Casimir inequalities for the spin-½ Heisenberg chain of linked isosceles triangles

Each cell n ∈ ℤ has spins aₙ, bₙ and cₙ of length ½ (ħ = 1), and

H = Σₙ [4 (aₙ·bₙ + bₙ·cₙ) + 2 aₙ·cₙ + 3 cₙ·aₙ₊₁].

Bound the ground-state energy per cell, e, in exact rationals by adding angular momenta.

Bounds and percentage ranges are rounded outwards (lower ends down, upper ends up). The gap and percentages come from the printed bounds.

Averaged over n, let x = ⟨aₙ·bₙ + bₙ·cₙ⟩/2, y = ⟨aₙ·cₙ⟩ and z = ⟨cₙ·aₙ₊₁⟩, so that e = 8x + 2y + 3z. A block here is two groups of spins, with one coupling inside each and one between them. The pairs in a group of total length A add up to [A(A + 1) − Σs(s + 1)]/2, and groups of lengths A ≥ B have a scalar product in [−B(A + 1), AB]. A block's lowest level, averaged over its images under the lattice's symmetries, is a linear inequality on the means, and a linear program combines these.

Single bonds give x ≥ −3/4, y ≥ −3/4 and z ≥ −3/4, so e ≥ −6 − 3/2 − 9/4 = −39/4 = −9.75.

Blocks of three spins:
- b₁·(a₁ + c₁) ≥ −½×(1 + 1), so x ≥ −1/2 (the last optimum had −3/4).
- (a₁ + b₁ + c₁)² ≥ 3/4 (spin ½ or more) puts its three pairs' sum at or above (3/4 − 3×3/4)/2, so 2x + y ≥ −3/4 (was −9/4).
- c₁·(b₁ + a₂) ≥ −½×(1 + 1), so x + z ≥ −1 (was −3/2).
Then e = x + 2(2x + y) + 3(x + z) ≥ −1/2 − 3/2 − 3 = −5. An optimal point is x = −1/2, y = 1/4, z = −1/2. Such blocks of four, five or six gain nothing in x, y and z alone.

All two-group blocks of up to six among seven consecutive spins (ordered a₁, b₁, c₁, a₂, …), with 12 unknowns, stay at −5.

From above, take products of blocks in which two groups at full length are coupled to their least total spin. The projection theorem gives the moments, and a bond between blocks has their product. Periods of 1, 2 and 3 cells were searched.
- Single spins, repeated every two cells: point a₁, c₁, b₂ up and b₁, a₂, c₂ down. Then x = −1/4, y = 1/4 and z = −1/4, so e ≤ −9/4 = −2.25.
- Pairs, repeated every two cells: couple a₁ with b₁ to a singlet, so that ⟨a₁·b₁⟩ = −3/4; likewise c₁ with a₂; likewise b₂ with c₂. Then x = (−2×3/4 + 2×0)/4 = −3/8, y = 0 and z = (−3/4 + 0)/2 = −3/8, so e ≤ −33/8 = −4.125.
- Up to five spins: nothing lower was found.

Numerically, weighted clusters of 13 spins certify e ≥ −4.567 (0.9 s for the best cluster tried), and a matrix-product state of bond dimension 32 certifies e ≤ −4.528 (2 s). The gap between the rational bounds −5 and −33/8 is 0.875, about 19% of |e| ≈ 4.528. By the numerical bounds, the rational lower bound's own error is 49 to 54% of that gap.

The matrix-product state has x = −0.438, y = 0.158 and z = −0.447 (uncertified). Its excess over −5 is the sum of each inequality's slack times its multiplier:

inequality | slack | multiplier | product
x ≥ −1/2 | 0.062 | 1 | 0.062
2x + y ≥ −3/4 | 0.032 | 2 | 0.064
x + z ≥ −1 | 0.115 | 3 | 0.345

These products, from the rounded means, add up to 0.471.

With coupling J on the z bonds, e = 8x + 2y + Jz. The inequalities above give:

J | optimal x, y, z | e ≥
0 to 4 | −1/2, 1/4, −1/2 | −7/2 − (1/2)J
4 to 16 | −1/4, −1/4, −3/4 | −5/2 − (3/4)J